A bulk donor with uniaxial chiral spin–orbit coupling, in a Zeeman field

In effective atomic units, H = ½p² + (σ_xp_x + σ_yp_y) + ½σ_zp_z − ½σ_z − 1/r, with Pauli matrices σ. Enclose E, the lowest level with J_z = L_z + σ_z/2 = 1/2, in the 3D continuum.

Bounds, including intermediate ones, are rounded outwards (lower ones down, upper ones up). Gaps and percentages come from the printed numbers.

Without the attraction, H₀ has the lowest band ½p² − √(p_x² + p_y² + (½p_z − 0.5)²). At its minimum the spin makes an angle with the field whose cosine is 2/3, and the energy is E₀ = −1²/2 − 0.5²/1.5 = −2/3.

Absorbing the coupling into a matrix gauge field costs at most (0.25 + 1 + 1)/2, so the diamagnetic inequality gives E ≥ −0.5 − 1.125 − 0.5 = −2.125. Giving 0.255p² to the attraction puts its lowest level in this sector, n = 1, at −0.5/0.51. Then the band of H₀ − 0.255p² starts at −1²/0.98 − 0.49·0.5²/1.5 ≥ −1.1021. Together, E ≥ −2.0825. From above, the trial function e^(−λr) with nℓ, m, spin = 1s, 0, ↑ has ⟨H⟩ = 0.5λ² − λ − 0.5, and λ = 1 gives E ≤ −1.

To prove E ≥ ε, show that H − ε has no negative eigenvalue. For a share t of the kinetic energy, write H − ε = [t(p² + λ²)/2 − 1/r] + W. The bracket is diagonal in the Sturmians, which are Coulomb functions with the common exponent λ and ⟨1/r⟩ = 1, here times i^ℓ. Its entries are tλn − 1, with n = radial nodes + ℓ + 1, so only the first few are negative. If W ≥ 0, then W ≥ WP(PWP)⁻¹PW for any projector P (Aronszajn), and with P on a few Sturmians that leaves a finite matrix. For one function φ, with w = ⟨s, Wφ⟩ on each Sturmian s, the determinant changes sign, so that one negative eigenvalue is lifted, if ⟨φ, Wφ⟩ + Σw²/(tλn − 1) < 0. Sturmians left out of a table have w = 0.

Take t = 0.44, λ = 1.8 and ε = −1.7. Then the band of H₀ − 0.22p² starts at −1²/1.12 − 0.56·0.5²/1.5 ≥ −0.98620. That is at least ε + tλ²/2 = −0.9872, so W ≥ 0. For the single Sturmian φ with nℓ, m, spin = 1s, 0, ↑,
  Wφ = [1.008/r + 0.08 + (σ_xp_x + σ_yp_y) + ½σ_zp_z − ½σ_z]φ.
The table has each operator's element between s and φ at λ = 1. By scaling, w is their sum with the weights 0.08/1.8 ≈ 0.044444, 1, 0.5 and −0.5/1.8 ≈ −0.27778, plus 1.008 for s = φ.
s (nℓ, m, spin) | overlap | σ_xp_x + σ_yp_y | σ_zp_z | σ_z | w | tλn − 1 | w²/(tλn − 1)
1s, 0, ↑ | 1 | 0 | 0 | 1 | 0.7747 | −0.208 | −2.885
2s, 0, ↑ | −√2/2 | 0 | 0 | −√2/2 | 0.1650 | 0.584 | 0.04662
2p, 1, ↓ | 0 | −1 | 0 | 0 | −1.000 | 0.584 | 1.712
2p, 0, ↑ | 0 | 0 | √2/2 | 0 | 0.3536 | 0.584 | 0.2141
The last column and ⟨φ, Wφ⟩ = 0.7747 add up to −0.14 < 0. That lifts the bracket's only negative entry, so E ≥ −1.7.

A mixture φ = Σ c·s does better, at t = 0.38, λ = 1.8 and ε = −1.54. Then the band of H₀ − 0.19p² starts at −1²/1.24 − 0.62·0.5²/1.5 ≥ −0.90979. That covers ε + tλ²/2 = −0.9244. With ⟨X⟩ for ⟨s, Xφ⟩ at λ = 1.8,
  w = ⟨s, Wφ⟩ = 1.116·n·c − 0.08⟨1⟩ + ⟨σ_xp_x + σ_yp_y⟩ + 0.5⟨σ_zp_z⟩ − 0.5⟨σ_z⟩.
s (nℓ, m, spin) | c | ⟨1⟩ | ⟨σ_xp_x + σ_yp_y⟩ | ⟨σ_zp_z⟩ | ⟨σ_z⟩ | w | tλn − 1 | w²/(tλn − 1)
1s, 0, ↑ | 20 | 11.897 | −6.0000 | −2.1213 | 11.897 | 8.359 | −0.316 | −221.1
2s, 0, ↑ | −2 | −10.08 | 0 | 0 | −10.08 | 1.382 | 0.368 | 5.190
2p, 1, ↓ | 6 | 6.667 | −20.00 | 0 | −6.667 | −3.808 | 0.368 | 39.40
2p, 0, ↑ | −3 | −3.3333 | 0 | 14.142 | −3.3333 | 2.308 | 0.368 | 14.48
3s, 0, ↑ | 0 | 1.361 | 3.464 | 1.225 | 1.361 | 3.287 | 1.052 | 10.27
3p, 1, ↓ | 0 | −3.333 | 2.828 | 0 | 3.333 | 1.428 | 1.052 | 1.938
3p, 0, ↑ | 0 | 1.667 | 0 | −2.000 | 1.667 | −1.967 | 1.052 | 3.678
3d, 1, ↓ | 0 | 0 | 4.243 | −6.000 | 0 | 1.243 | 1.052 | 1.469
3d, 0, ↑ | 0 | 0 | 4.899 | −3.464 | 0 | 3.167 | 1.052 | 9.534
Here Σ cw = 134.6 and the last column sums to −135.1. Their total is negative, so E ≥ −1.54.

Now P takes all Sturmians with n ≤ N. The upper bound is Rayleigh–Ritz's in the same shells, with its own λ, and both are checked in interval arithmetic.
N | functions | λ | t | lower | upper | gap/binding | seconds, given λ
1 | 1 | 1.8 | 0.44 | −1.70 | −1.00 | 0.83 | 0.009
2 | 4 | 1.7 | 0.408 | −1.535 | −1.469 | 0.078 | 0.01
3 | 9 | 1.5 | 0.45 | −1.5145 | −1.5009 | 0.016 | 0.009
5 | 25 | 1.5 | 0.45 | −1.509968 | −1.50975 | 2.6e-4 | 0.01
7 | 49 | 1.5 | 0.45 | −1.50990700 | −1.5099038 | 3.8e-6 | 0.01
10 | 100 | 1.5 | 0.45 | −1.5099061344 | −1.5099061281 | 7.5e-9 | 0.02
The binding energy obeys 0.8432394614 ≤ E₀ − E ≤ 0.8432394678, and relative gaps use its lower end. The earlier lower bounds fall short of the best upper one by 73% (diamagnetic inequality), 68% (shared kinetic energy), 23% (one-function projection) and 3.6% (mixture).

Perturbation theory from −1/2 adds −0.5 at first order, and −1.125 (ℓ = 1) at second order. Its total, −2.125, is below the best lower bound by 73% of the binding energy.

Keeping only the lowest angular momenta, at N = 5 and the same λ, with t searched afresh:
max ℓ | its weight in ψ at N = 10 (uncertified) | lower | upper
0 | 0.7521 | −1.71 | −0.99
1 | 0.2319 | −1.528 | −1.491
2 | 0.0129 | −1.5124 | −1.5048
3 | 0.0030 | −1.51012 | −1.50959

The best Ritz function's moments (uncertified), with the first trial's in brackets, are ⟨1/r⟩ ≈ 1.31 (1.00), ⟨r⟩ ≈ 1.09 (1.50), ⟨σ_xp_x + σ_yp_y⟩ ≈ −0.911 (0), ⟨σ_zp_z⟩ ≈ −0.283 (0) and ⟨σ_z⟩ ≈ 0.654 (1.00).

Varying the Zeeman field:
Zeeman field | E₀ | binding at least | at most
0 | −0.5 | 0.76114 | 0.76115
0.25 | −13/24 | 0.82190 | 0.82191
0.5 | −2/3 | 0.84323 | 0.84324
1 | −1.125 | 0.75926 | 0.75934
2 | −2.125 | 0.65005 | 0.65011
So the binding energy isn't monotonic in it.

The sector's lowest level of H + gσ_z is concave in g, and its slope is the mean ⟨σ_z⟩. So the chords between lower bounds at ±g and E ≤ −1.5099061281 enclose that mean.
g | lower at g | lower at −g | mean ≥ | ≤
0.1 | −1.4470171343 | −1.5776498112 | 0.628 | 0.678
0.01 | −1.5033861912 | −1.5164745467 | 0.6519 | 0.6569
0.002 | −1.5085982438 | −1.5112159637 | 0.65394 | 0.65492